A renormalized lower bound for the spin-1 XYZ chain with a field along x

Each site n ∈ ℤ has a spin Sₙ of length 1 (ħ = 1), and

H = Σₙ [SˣₙSˣₙ₊₁ + 0.5 SʸₙSʸₙ₊₁ + 2 SᶻₙSᶻₙ₊₁ − Sˣₙ].

Bound the ground-state energy per site, e, by consistent marginals that a matrix-product tensor compresses.

Bounds are rounded outwards (lower ones down, upper ones up). Gaps come from the printed numbers.

Turning every second spin by π about x makes the summand SˣₙSˣₙ₊₁ − 0.5 SʸₙSʸₙ₊₁ − 2 SᶻₙSᶻₙ₊₁ − Sˣₙ, and all below is in that frame. Take the matrix-product state with A(+) = [[20, −1], [1, −1]], A(0) = [[2, 7], [−7, 2]] and A(−) = [[0, 1], [−1, −3]]. On the entries 11, 12, 22 of a symmetric M, its transfer map M → ΣAMAᵀ is [[404, −12, 51], [6, −67, 12], [51, −24, 14]], with leading eigenvalue 410.32. Contracting with the left and right fixed points [[0.887, −0.014], [−0.014, 0.113]] and [[0.887, 0.014], [0.014, 0.113]] (shown rounded) gives ⟨SˣₙSˣₙ₊₁⟩ = −0.0988, ⟨SʸₙSʸₙ₊₁⟩ = 0.1242, ⟨SᶻₙSᶻₙ₊₁⟩ = 0.9278 and ⟨Sˣₙ⟩ = 0.1506, so e ≤ −2.1671. Bond dimension χ = 16 gives e ≤ −2.16934. The best product state found has −2.08333, which puts the correlation energy at about 0.08601. Gaps to −2.16934, in brackets below, are fractions of that.

Minimizing the energy over density matrices of a window whose left and right marginals agree gives e ≥ −2.474 on 2 sites (354%), −2.187 on 3 (21%), −2.1725 on 4 (3.7%) and −2.17027 on 5 (1.1%), the last in 11 s.

Beyond four sites, keep only ω = (1⊗W⊗1)ρ(1⊗W⊗1)ᵀ, of side 9χ², where W sends the inner spins to the product of their matrices: ++ → [[399, −19], [19, 0]], +0 → [[47, 138], [9, 5]], +− → [[1, 23], [1, 4]], 0+ → [[47, −9], [−138, 5]], 00 → [[−45, 28], [−28, −45]], 0− → [[−7, −19], [−2, −13]], −+ → [[1, −1], [−23, 4]], −0 → [[−7, 2], [19, −13]], −− → [[−1, −3], [3, 8]], and so on. If R and L multiply in one more spin's matrix on the right and on the left, the next length's ω′ ⪰ 0 has tr_right ω′ = (1⊗R)ω(1⊗R)ᵀ and tr_left ω′ = (L⊗1)ω(L⊗1)ᵀ. The state is also averaged over the rotation by π about x, which the four-site ρ must respect. The true state meets all these conditions whatever the tensor, so each entry below is a lower bound on e. A column ends when it stalls, closes the gap or grows costly.

sites | side of ρ | the tensor above | a χ = 3 tensor with energy −2.16920
6 | 729 | −2.16997 (0.73%), 0.5 s | −2.16960 (0.30%), 3 s
8 | 6561 | −2.16993 (0.69%), 0.6 s | −2.16946 (0.14%), 6 s
12 | 3¹² | −2.16993 (0.69%), 1 s | −2.16946 (0.14%), 12 s

Compression leaves a gap of 0.00012 at best in this table, 7.8 times smaller than the 0.00093 of five full sites. A random χ = 2 tensor gives −2.16982 (0.56%) on 12 sites, which beats the tensor above there. Altogether −2.16946 ≤ e ≤ −2.16934. The lower bound comes from the table's entry for 12 sites and χ = 3, and the upper from the state with χ = 16, by separate certificates that are not printed.

uncertified mean, in the turned frame | optimum on 12 sites, χ = 3 | a trial state of large χ
SˣₙSˣₙ₊₁ | −0.1025 | −0.1020
SʸₙSʸₙ₊₁ | 0.1204 | 0.1199
SᶻₙSᶻₙ₊₁ | 0.9303 | 0.9305
Sˣₙ | 0.1462 | 0.1463